5 fermions (4 up, 1 down) with Coulomb and linear forces in 2D

In the 2D continuum (ħ = 1), 5 fermions (4 up, 1 down) have H = Σ pᵢ²/2 + Σ (−1/rᵢⱼ + rᵢⱼ/10), with 10 pairs. Bound the lowest energy E at zero total momentum.

Final and intermediate bounds are rounded outwards (lower ones down, upper ones up), with their coefficients rounded in the safe direction. Gaps come from the printed numbers.

1. Hall and Post's identity. At zero total momentum Σ pᵢ² = Σ (pᵢ − pⱼ)²/5, so H is 2/5 of a sum over pairs of h = −∇² − 5/(2r) + r/4. Total spin at least 3/2 makes at least 3·5·3/8 + 15/8 = 15/2 of the 10 pairs triplets on average, and those are odd in r. Odd levels lie higher, so that least number is the worst case.

2. A Coulomb envelope. Positive powers of r are convex in 1/r, so they lie above their tangents, and −∇² − g/r ≥ −g²/(2ℓ + 1)² at angular momentum ℓ.
Touching at r = 0.2, h ≥ −∇² + 0.1 − 2.51/r ≥ 0.1 − 2.51²/1 ≥ −6.201 for even pairs.
Touching at r = 1.5, h ≥ −∇² + 0.75 − 3.0625/r ≥ 0.75 − 3.0625²/9 ≥ −0.293 for odd pairs.
So E ≥ (−6.201) + 3(−0.293) = −7.08.

3. Local energies. If φu > 0 and Q = r(h − ε)(φu)/φ ≥ 0, then h ≥ ε at that angular momentum, by Barta's inequality. The polynomial u is the series solution of Q = 0, cut off and rounded down.
Even pairs are lowest at ℓ = 0.
ε = −6.172, φ = exp(−2.7r): Q = −ru″ − (1 − 5.4r)u′ + (0.2 − 1.118r + 0.25r²)u.
Then u = 1 + 0.2r gives Q ≥ 0.002r + 0.0264r² + 0.05r³ ≥ 0.
Odd pairs are lowest at ℓ = 1.
ε = −0.24, φ = r·exp(−1.3r): Q = −ru″ − (3 − 2.6r)u′ + (1.4 − 1.45r + 0.25r²)u.
Then u = 1 + 0.46r gives Q ≥ 0.02 + 0.39r − 0.417r² + 0.115r³ ≥ 0, as 0.417² ≤ 4·0.39·0.115.
ε = −0.203, φ = r·exp(−1.5r): Q = −ru″ − (3 − 3r)u′ + (2 − 2.047r + 0.25r²)u.
Then u = 1 + 0.666r + 0.160r² gives Q ≥ 0.002 + 0.003r + 0.1666r² − 0.1611r³ + 0.04r⁴ ≥ 0, as 0.1611² ≤ 4·0.1666·0.04.
The first polynomials give E ≥ (−6.172) + 3(−0.24) ≥ −6.90, and the last E ≥ (−6.172) + 3(−0.203) ≥ −6.79.

4. A trial state. Fill the unit oscillator's orbitals, labelled by right and left circular quanta: (0,0) (1,0) (0,1) (1,1) for spin up; (0,0) for spin down. The pair distribution follows from the form factors ⟨a|e^(ik·r)|b⟩, quoted without e^(−x/2), where x = k²/2. Each mode contributes the Laguerre polynomial Lₙ(y) on the diagonal, and the squared modulus (m!/n!)y^(n−m)[Lₘ^(n−m)(y)]² between m < n quanta, with y = x/2. The squared form factors between different orbitals are x/2 for (0,0)(1,0), (0,0)(0,1); x²/4 for (0,0)(1,1), (1,0)(0,1); x/2 − x²/2 + x³/8 for (1,0)(1,1), (0,1)(1,1).
The diagonal form factors sum to 5 − 2x + x²/4, whose square is 25 − 20x + 13x²/2 − x³ + x⁴/16.
Exchange removes the sum of all squared moduli, 4 + x² + x⁴/16 (spin up) and 1 (spin down).
Halving the rest, Σ⟨e^(ik·rᵢⱼ)⟩ = (10 − 10x + 11x²/4 − x³/2)e^(−x). By Fourier transformation, xʲe^(−x) adds to ⟨rˢ⟩ the Gaussian's value times (−s/2)(1 − s/2)…(j − 1 − s/2).
In Σ⟨1/rᵢⱼ⟩ the powers of x count as 1, 1/2, 3/4, 15/8 times √(π/2), which gives (10 − 5 + 33/16 − 15/16)·√(π/2) ≥ 7.6765.
In Σ⟨rᵢⱼ⟩ the powers of x count as 1, −1/2, −1/4, −3/8 times √(π/2), which gives (10 + 5 − 11/16 + 3/16)·√(π/2) ≤ 18.174.
No particle can lose a quantum, so the centre of mass is in its ground state, and the relative motion has the oscillator energy 4 + 4 = 8, half of it kinetic.

5. The upper bound. Stretching that state by t gives ⟨H⟩ ≤ 4/t² − 7.6765/t + 1.8174t. At t = 0.9, E ≤ −1.95.

Result: −6.79 ≤ E ≤ −1.95. Relative to the trial state's kinetic energy, 4/0.9² ≈ 4.94, the gaps are 104% (Coulomb envelope), 100% (first polynomial) and 98.0% (last polynomial). The pair's numerical solution, which guided each ε, would give −6.69 (uncertified).

Second case. 5 fermions (4 up, 1 down) have H = Σ pᵢ²/2 + Σ (−1/rᵢⱼ + rᵢⱼ/4), with 10 pairs.

1. Hall and Post's identity. At zero total momentum Σ pᵢ² = Σ (pᵢ − pⱼ)²/5, so H is 2/5 of a sum over pairs of h = −∇² − 5/(2r) + 5r/8. Total spin at least 3/2 makes at least 3·5·3/8 + 15/8 = 15/2 of the 10 pairs triplets on average, and those are odd in r.

2. A Coulomb envelope.
Touching at r = 0.2, h ≥ −∇² + 0.25 − 2.525/r ≥ 0.25 − 2.525²/1 ≥ −6.126 for even pairs.
Touching at r = 1.3, h ≥ −∇² + 1.625 − 3.55625/r ≥ 1.625 − 3.55625²/9 ≥ 0.219 for odd pairs.
So E ≥ (−6.126) + 3·0.219 ≥ −5.47.

3. Local energies.
Even pairs are lowest at ℓ = 0.
ε = −6.04, φ = exp(−2.9r): Q = −ru″ − (1 − 5.8r)u′ + (0.4 − 2.37r + 0.625r²)u.
Then u = 1 + 0.4r gives Q ≥ 0.11r − 0.323r² + 0.25r³ ≥ 0, as 0.323² ≤ 4·0.11·0.25.
Odd pairs are lowest at ℓ = 1.
ε = 0.32, φ = r·exp(−1.5r): Q = −ru″ − (3 − 3r)u′ + (2 − 2.57r + 0.625r²)u.
Then u = 1 + 0.66r gives Q ≥ 0.02 + 0.73r − 1.08r² + 0.412r³ ≥ 0, as 1.08² ≤ 4·0.73·0.412.
ε = 0.40, φ = r·exp(−1.8r): Q = −ru″ − (3 − 3.6r)u′ + (2.9 − 3.64r + 0.625r²)u.
Then u = 1 + 0.966r + 0.329r² gives Q ≥ 0.002 + 0.007r + 0.4316r² − 0.5939r³ + 0.2056r⁴ ≥ 0, as 0.5939² ≤ 4·0.4316·0.2056.
ε = 0.426, φ = r·exp(−2.1r): Q = −ru″ − (3 − 4.2r)u′ + (3.8 − 4.836r + 0.625r²)u.
Then u = 1 + 1.266r + 0.6615r² + 0.1715r³ gives Q ≥ 0.002 + 0.000424r² + 0.40483r³ − 0.41594r⁴ + 0.10718r⁵ ≥ 0, as 0.41594² ≤ 4·0.40483·0.10718.
The first polynomials give E ≥ (−6.04) + 3·0.32 = −5.08, and the last E ≥ (−6.04) + 3·0.426 ≥ −4.77.

4. A trial state. As in the last case.

5. The upper bound. Stretching that state by t gives ⟨H⟩ ≤ 4/t² − 7.6765/t + 4.5435t. At t = 0.77, E ≤ 0.28.

Result: −4.77 ≤ E ≤ 0.28. Relative to the trial state's kinetic energy, 4/0.77² ≈ 6.75, the gaps are 85.2% (Coulomb envelope), 79.4% (first polynomial) and 74.8% (last polynomial). The pair's numerical solution would give −4.65 (uncertified).